The saturation field of the Hubbard model on the triangular bilayer

Spin-½ electrons move on an infinite two-dimensional lattice with sites A and B in each cell. Each cell's bonds, with the far end's cell offset in brackets, are of two types:
  α: A–A(1,0), B–B(1,0), A–A(0,1), B–B(0,1), A–A(1,1), B–B(1,1)
  β (between the layers): A–B
Each site has seven bonds.

  H = −Σ_bonds t T_ij + Σ_sites U d_i,

with T_ij = Σ_σ (c†_iσ c_jσ + h.c.), n_i = n_i↑ + n_i↓ and d_i = n_i↑ n_i↓. Here t = 1 and U = 12. There is n = 1 electron per site. A field adds −ω times the total Sᶻ. What is the least ω = ω_c at which the state with all spins up is a ground state?

Bounds are rounded outwards (lower ones down, upper ones up), and Lanczos's values of Δ up; a tiny safety margin can shift even round values. Percentages come from the printed bounds.

A lower bound on ω_c. The polarized state cannot hop, and is an eigenstate of H with energy 0 per site. If one flipped spin changes H by Δ, a dilute gas of them wins for ω < −Δ. Apply S⁻_A − S⁻_B, summed over the cells R with phase exp(ik·R) at k = (0, π). Lanczos's recursion from this state has the diagonal elements 0, 12, 12, 12, 12 and squared couplings 20, 28.8, 428/15, 7780/321. Two vectors give Δ = 6 − √(36 + 20) ≤ −1.4833, and further ones −1.7208, −1.7688 and −1.7774.
A larger basis has every configuration, up to translation, that H reaches in a few steps from a flip within one site. With 112 of them, the lowest Δ is about −0.325 at k = (0, 0), −1.038 at (0, π/2), −1.773 at (0, π), −0.678 at (π/3, −π/3), −1.404 at (2π/3, −2π/3), −2.018 at (2π/3, 2π/3) and −1.809 at (π, π/2). At k = (2π/3, 2π/3) the proved bounds are:
steps | configurations | ω_c is at least
1 | 16 | 1.6961
2 | 52 | 1.9652
3 | 112 | 2.0184
4 | 196 | 2.0277
6 | 436 | 2.0294
Going on to 772 configurations adds nothing at this precision.
The flip can also fall apart. A hole at k = (2π/3, 2π/3) changes H by at most −3.9999, and a distant down electron at k = (0, 0) by at most 5.0000, which together prove nothing.

An upper bound. Spread the terms of one cell of H − ωSᶻ − μ Σ n_i over equivalent places in a cluster operator h, or in several (I, II, …). The whole is then a positive sum of symmetric copies of these, so if all spins up is lowest in each, it is an exact ground state. The table has the least ω for which this was proved, with each type of term's total shared equally and with the shares optimized. In equal sharing, each of several clusters counts once for every symmetric copy that it has per cell. All sites are equivalent. Sites are named by position, so B10 is site B of cell (1,0).
row | sites | bonds | equal weights | optimized | excess over 2.0294 | seconds
(a) | A00 B00; A00 A01 | 1β; 1α | 9.232 | 9.232 | 355% | <0.1
(b) | A00 B00 A01 | 1α 1β | 13.114 | 8.059 | 297% | 0.1
(c) | A00 B00 A01 B01 | 2α 2β | 7.903 | 7.903 | 289% | <0.1
(d) | A00 B00 A01 A11 | 3α 1β | 6.590 | 4.671 | 130% | 0.1
(e) | A00 B00 A01 B01 A11 | 4α 2β | 5.948 | 4.441 | 119% | 0.4
(f) | A00 B00 A01 A10 A11 | 5α 1β | 6.034 | 4.147 | 104% | 0.2
(g) | A00 B00 A01 B01 A11 B11 | 6α 3β | 4.306 | 4.306 | 112% | 0.5
(h) | A00 A01 B01 A02 A11 A12 | 7α 1β | 6.090 | 3.815 | 88% | 0.8
(i) | A00 B00 A01 B01 A10 A11 B11 | 8α 3β | 4.668 | 3.802 | 87% | 3
(j) | A00 A01 A10 A11 B11 A12 A21 | 9α 1β | 6.576 | 3.575 | 76% | 2

Row (a), with sites numbered from 1 as listed, has bonds β 12 in I and α 12 in II. At ω = 9.24 and μ = 2.393, take
  h on I = −T_12 + 3.429(d_1 + d_2)/2 − 0.684(n_1 + n_2)/2 − 2.64(Sᶻ_1 + Sᶻ_2)/2.
  h on II = −6 T_12 + 20.571(d_1 + d_2)/2 − 4.102(n_1 + n_2)/2 − 15.84(Sᶻ_1 + Sᶻ_2)/2.
All spins up has −2.004 and −12.022. With Sᶻ lower by ½, 1, 3/2, … the lowest levels exceed that by about 0.002, 0.001, 1.32, 2.64 on I; 0.01, 0.007, 7.93, 15.84 on II. So ω_c ≤ 9.24. The table's 9.232 has a separate certificate, not shown, with less rounded coefficients.

Row (b) has bonds α 13, β 12. At ω = 8.07 and μ = 6, take
  h = −6 T_13 − T_12 + 16.335 d_1 − 0.373 d_2 + 8.038 d_3 − 8.167 n_1 + 0.186 n_2 − 4.019 n_3 − 8.066 Sᶻ_1 − 0.646 Sᶻ_2 − 7.428 Sᶻ_3.
All spins up has −20.07. The levels exceed that by about 0.003, 0.008, 0.35, 0.93, 11.97, 16.14. So ω_c ≤ 8.07. The table's 8.059 has a separate certificate.

Row (f) has bonds α 13 14 15 35 45, β 12. At ω = 4.15 and μ = 5.195, take
  h = −2.156(T_13 + T_14)/2 − 1.99 T_15 − 1.854(T_35 + T_45)/2 − T_12 + 12.374 d_1 + 0.278 d_2 + 4.819(d_3 + d_4)/2 + 6.529 d_5 − 5.514 n_1 − 0.39 n_2 − 1.996(n_3 + n_4)/2 − 2.49 n_5 − 3.054 Sᶻ_1 − 0.76 Sᶻ_2 − 2.222(Sᶻ_3 + Sᶻ_4)/2 − 2.264 Sᶻ_5.
All spins up has −14.54. The levels exceed that by about 0.06, 0.001, 0.20, 0.22, 1.03, 1.13, 2.35, 3.27, 7.29, 8.30. So ω_c ≤ 4.15. The table's 4.147 has a separate certificate.

Row (h) has bonds α 12 15 24 25 26 46 56, β 23. At ω = 3.82 and μ = 5.791, take
  h = −1.434(T_12 + T_24)/2 − 1.077(T_15 + T_46)/2 − 2.777(T_25 + T_26)/2 − 0.712 T_56 − T_23 + 2.212(d_1 + d_4)/2 + 12.59 d_2 + 0.917 d_3 + 8.281(d_5 + d_6)/2 − 1.321(n_1 + n_4)/2 − 5.78 n_2 − 0.869 n_3 − 3.612(n_5 + n_6)/2 − 1.278(Sᶻ_1 + Sᶻ_4)/2 − 2.838 Sᶻ_2 − 0.716 Sᶻ_3 − 2.808(Sᶻ_5 + Sᶻ_6)/2.
All spins up has −15.402. The levels exceed that by about 0.05, 0.002, 0.24, 0.24, 0.54, 0.61, 1.39, 1.71, 2.88, 3.25, 6.69, 7.64. So ω_c ≤ 3.82. The table's 3.815 has a separate certificate.

Row (j) is best, and equal weights reach only 4.306. Result: 2.0294 ≤ ω_c ≤ 3.575. So no larger complex can lie more than 1.5456 per flip below the best of the trial states. The upper bound comes from row (j), by a separate certificate that is not shown.